Blume–Capel model on the Shastry–Sutherland lattice, with J₁, J₂ and D

The infinite Shastry–Sutherland lattice has sites (1,−2), (−2,−1), (2,1), (−1,2), repeated with periods (6,0) and (0,6), with metric R² = x² + y². Each site has a spin S = 0 or ±1, and H = Σ J SᵢSⱼ + Σ D Sᵢ², counting each pair once, with couplings labelled by symmetry class.

class | R² | example | pairs per site
1 | 8 | (4,−1) to (2,1) | 1/2
2 | 10 | (2,1) to (−1,2) | 2

Bound the ground-state energy per site, E₀, for (J₁, J₂, D) = (4, 2, 1), (4, −2, 1), (3, −2, 3) and (5, 1, 1).

With spatial averages Q = ⟨S²⟩ and C = ⟨SᵢSⱼ⟩, the energy per site is E = (1/2)J₁C₁ + 2J₂C₂ + DQ. An inequality that holds in every state of a small cluster can be averaged over all the cluster's symmetry images. That makes it a linear constraint on these moments in any configuration, periodic or not. Below, a, b, c, … are the values on a cluster's sites, in order, and brackets give the classes of their pairs. Each step adds a constraint that the last optimum violates, and minimizes E again. The steps were picked from a wider search, with the final certificate known.

For (4, 2, 1), E = Q + 2C₁ + 4C₂. Term by term, E ≥ −6 at the moments (Q, C₁, C₂) = (0, −1, −1).
On the pair a (4,−1), b (2,1) [in class 1], a² + b² + 2ab ≥ 0 in all 3² states, so L₁ = Q + C₁ ≥ 0. It was −1 at the last optimum; now linear programming gives E ≥ −5 at (1, −1, −1).
On the triangle a (2,1), b (−1,2), c (1,4) [bc in class 1; ab, ac in 2], ab + ac + bc ≥ −1 in all 3³ states, so L₂ = 1 + C₁ + 2C₂ ≥ 0. It was −2; now E ≥ −2 at (0, 0, −1/2).
On the sites of L₂, 2a² + b² + c² + 3ab + 3ac + 2bc ≥ 0 in all 3³ states, so L₃ = 2Q + C₁ + 3C₂ ≥ 0. It was −3/2; now E ≥ −7/5 at (3/5, −3/5, −1/5).
On the sites of L₂, b² + c² + ab + ac + 2bc ≥ 0 in all 3³ states, so L₄ = Q + C₁ + C₂ ≥ 0. It was −1/5; now E ≥ −4/3 at (2/3, −1/3, −1/3).
The certificate is E + 4/3 = (4/3)L₂ + (1/3)L₃ + (1/3)L₄, in which no term is negative. From above, a search of periodic cells suggests S = −1 where y ≡ 1, 5 mod 9; S = +1 for 4, 8; otherwise S = 0 (12-site cell). Per cell SᵢSⱼ sums to −2 over 6 and −8 over 24 pairs, which matches the optimum, so E₀ = −4/3.
Relative to the ordering energy (a uniformly random configuration’s energy minus this one’s), 2/3 + 4/3 = 2, the gap went 233%, 183%, 33%, 3.3%, 0, and dropping one constraint reopens it to 33% (L₂), 33% (L₃) or 3.3% (L₄). For general couplings the multipliers are (J₁ + 4J₂ − 4D)/6 on L₂, (2J₂ + D − J₁)/3 on L₃ and (2J₁ − 4J₂ + D)/3 on L₄. Varying J₂ alone, the proof holds for 3/2 ≤ J₂ ≤ 9/4. Below 3/2 the structure is beaten by S = −1 where x ≡ 2 mod 3; otherwise S = +1 (4-site cell), with moments (1, −1, 0). Above 9/4 it is beaten by S = −1 where x ≡ 0 mod 2; otherwise S = +1 (4-site cell), with moments (1, 1, −1).

For (4, −2, 1), E = Q + 2C₁ − 4C₂. With L₁ to L₄, E ≥ −5 at (1, −1, 1).
On the sites of L₂, the integer N = b+c−2a has ⟨N⟩ = 0 and ⟨N²⟩ = 6Q + 2C₁ − 8C₂, so N(N−1) ≥ 0 gives L₅ = 3Q + C₁ − 4C₂ ≥ 0. It was −2; now E ≥ −3 at (1, −1, 1/2).
On the sites of L₂, −ab − ac + bc ≥ −1 in all 3³ states, so L₆ = 1 + C₁ − 2C₂ ≥ 0. It was −1; now E ≥ −3/2 at (1/2, −1/2, 1/4).
On the sites of L₂, b² + c² − ab − ac + 2bc ≥ 0 in all 3³ states, so L₇ = Q + C₁ − C₂ ≥ 0. It was −1/4; now E ≥ −7/5 at (3/5, −1/5, 2/5).
On the sites of L₂, 2a² + b² + c² − 3ab − 3ac + 2bc ≥ 0 in all 3³ states, so L₈ = 2Q + C₁ − 3C₂ ≥ 0. It was −1/5; now E ≥ −4/3 at (2/3, −1/3, 1/3).
The certificate is E + 4/3 = (4/3)L₆ + (1/3)L₇ + (1/3)L₈. Take S = −1 where y ≡ 1, 4, 5, 8 mod 18; S = +1 for 10, 13, 14, 17; otherwise S = 0 (12-site cell). Per cell SᵢSⱼ sums to −2 over 6 and 8 over 24 pairs, which matches the optimum, so E₀ = −4/3.
Relative to the ordering energy, 2/3 + 4/3 = 2, the gap went 183%, 83%, 8.3%, 3.3%, 0, and dropping one constraint reopens it to 33% (L₆), 3.3% (L₇) or 3.3% (L₈). As Q = 2/3 − (2/3)L₆ + (1/3)L₇ + (1/3)L₈, any configuration within ε of E₀ has 2/3 − (1/2)ε ≤ Q ≤ 2/3 + ε.

For (3, −2, 3), E = 3Q + (3/2)C₁ − 4C₂. With L₁ to L₈, E ≥ 0 at (0, 0, 0).
The certificate is E = (1/2)L₅ + (1/2)L₇ + (1/2)L₈. Take S = 0 everywhere. Per cell SᵢSⱼ sums to 0 over 2 and 0 over 8 pairs, which matches the optimum, so E₀ = 0.
Relative to the ordering energy, 2, dropping one constraint reopens the gap to 5.0% (L₈). Dropping just L₅ or L₇ costs nothing. For general couplings the multipliers are (4J₂ + 4D − J₁)/2 on L₅, (J₁ + 4J₂ + 2D)/2 on L₇ and (J₁ − 8J₂ − 6D)/2 on L₈. Varying J₂ alone, the proof holds for −9/4 ≤ J₂ ≤ −15/8. Below −9/4 the structure is beaten by S = −1 everywhere, with moments (1, 1, 1).

For (5, 1, 1), E = Q + (5/2)C₁ + 2C₂. With L₁ to L₈, E ≥ −3/2 at (1, −1, 0).
The certificate is E + 3/2 = L₁ + L₂ + (1/2)(1 + C₁). Take S = −1 where x ≡ 2 mod 3; otherwise S = +1 (4-site cell). Per cell SᵢSⱼ sums to −2 over 2 and 0 over 8 pairs, which matches the optimum, so E₀ = −3/2.
As C₂ = (1/2)L₂ − (1/2)(1 + C₁), any configuration within ε of E₀ has −ε ≤ C₂ ≤ (1/2)ε.

The searches whose results were kept took 0.2 s.